Is there a gap in a chain of 4 species with biased exchange?

Each site of an infinite chain has the states |0⟩, |1⟩, |2⟩, |3⟩, and H = Σhᵢ, where hᵢ acts on 2 consecutive sites as P₁ + P₂ + P₃ + P₄ + P₅ + P₆ + (1/2)P₇, with orthogonal projectors on
P₁: |01⟩ − 2|10⟩
P₂: |02⟩ − 2|20⟩
P₃: |03⟩ − 4|30⟩
P₄: 2|12⟩ − 3|21⟩
P₅: 3|13⟩ − |31⟩
P₆: |23⟩ − 2|32⟩
P₇: the span of |11⟩, |22⟩
Bound Δ, the infimum of the positive spectrum over all finite defects and domain walls between zero-energy states.

All bounds are rounded outwards (lower ones down, upper ones up). The percentage width comes from the printed bounds.

The moves conserve the counts N(1), N(2) and N(3). Up to period 3, the repeating patterns on which no term acts are 0 and 3.

Upper bounds. H maps a finite defect in such patterns only to other shapes and positions of it, and any positive level among these is at least Δ (z is the Bloch phase per step, tried at ±1). A search of hundreds of defects for low levels gave these examples:
- …000 3 000… only hops, in steps of 1. On it 17H = 17 − 4z − 4z⁻¹. At z = 1 this is 9/17.
- …333 1 333… only hops, in steps of 1. On it 10H = 10 − 3z − 3z⁻¹. At z = 1 this is 2/5.
- …000 1 000… only hops, in steps of 1. On it 5H = 5 − 2z − 2z⁻¹. At z = 1 this is 1/5.
- …000 12 333… reaches more than 1000 shapes. Keeping 3, 10, 40, 200, 1000 of them, always adding the narrowest neighbour (widths up to 3, 3, 5, 6, 8), and minimizing ⟨H²⟩/⟨H⟩, which ignores zero modes, gives Δ ≤ 0.903, 0.532, 0.247, 0.164, 0.140.

On 3 sites, h₁+h₂ splits the strings on which it acts into connected classes. Those with the lowest nonzero levels are:
011 101 110 (and 2 more with this spectrum): [[7,−4,0], [−4,10,−4], [0,−4,13]]/10, characteristic polynomial (x − 1)(100x² − 200x + 59), eigenvalues (10 − √41)/10, 1, (10 + √41)/10
013 031 103 130 301 310: [[187,−51,−68,0,0,0], [−51,27,0,0,−40,0], [−68,0,146,−40,0,0], [0,0,−40,313,0,−51], [0,−40,0,0,194,−68], [0,0,0,−51,−68,153]]/170, characteristic polynomial x(x − 2)(425x² − 850x + 351)², eigenvalues 0, (85 − √1258)/85 (×2), (85 + √1258)/85 (×2), 2
112 121 211 (and 1 more with this spectrum): [[21,−12,0], [−12,26,−12], [0,−12,31]]/26, characteristic polynomial (x − 1)(676x² − 1352x + 363), eigenvalues (26 − √313)/26, 1, (26 + √313)/26
113 131 311: [[14,−3,0], [−3,10,−3], [0,−3,6]]/10, characteristic polynomial (x − 1)(50x² − 100x + 33), eigenvalues (10 − √34)/10, 1, (10 + √34)/10
123 132 213 231 312 321: [[66,−52,−60,0,0,0], [−52,221,0,0,−39,0], [−60,0,207,−39,0,0], [0,0,−39,39,0,−52], [0,−39,0,0,53,−60], [0,0,0,−52,−60,194]]/130, characteristic polynomial x(x − 2)(325x² − 650x + 161)², eigenvalues 0, (65 − 2√533)/65 (×2), (65 + 2√533)/65 (×2), 2

Lower bounds. Let εₘ be the least nonzero level of m consecutive terms with open ends. Terms more than 1 apart commute, so their products are ≥ 0, and ‖h‖ ≤ 1. Squaring the block and adding its translates, as Knabe did, then gives Δ ≥ (mεₘ − 1)/(m − 1), which no length below makes positive. More flexibly, a semidefinite program makes Σᵢⱼhᵢhⱼ/(m − |i − j|) − γΣhᵢ/m + Y⊗1 − 1⊗Y ≥ 0 on the block, where Y acts on the excited states of m − 1 terms, within each class of strings that they connect. Over all translates Y cancels and only distant products are missing, so H² ≥ γH and Δ ≥ γ.
m | largest matrix | εₘ ≥ | in the class of | unknowns in Y | γ | seconds
2 | 6 | 0.2896 | 123 | 8 | fails (≈ −0.42) | 0.02
3 | 24 | 0.1659 | 1233 | 116 | 0.0536 | 0.1
4 | 60 | 0.1335 | 12333 | 1358 | 0.114 | 1
5 | 180 | 0.1225 | 122333 | – | not run | 0.2

What mattered at m = 4. Each version of that inequality is limited by a worst block state (uncertified), whose products at distance 0, 1, … add up to about the best γ, in units of its energy. With Y = 0 it has 5, 21, 46, 28% of its energy on successive terms, whereas Y forces equal shares.
version | % of its energy in the leading parts of h | products by distance | γ
Y = 0 | P₆: 63, P₄: 34, P₅: 3 | 1.000, −1.162, 0.016, 0.001 | none
no products beyond distance 1 | P₄: 41, P₅: 32, P₆: 27 | 1.000, −1.087 | none
full | P₅: 45, P₄: 34, P₁: 12, P₆: 8, the rest: 1 | 1.000, −0.924, 0.035, 0.004 | 0.114

So 0.114 ≤ Δ ≤ 0.140, a width of 19% of the upper bound.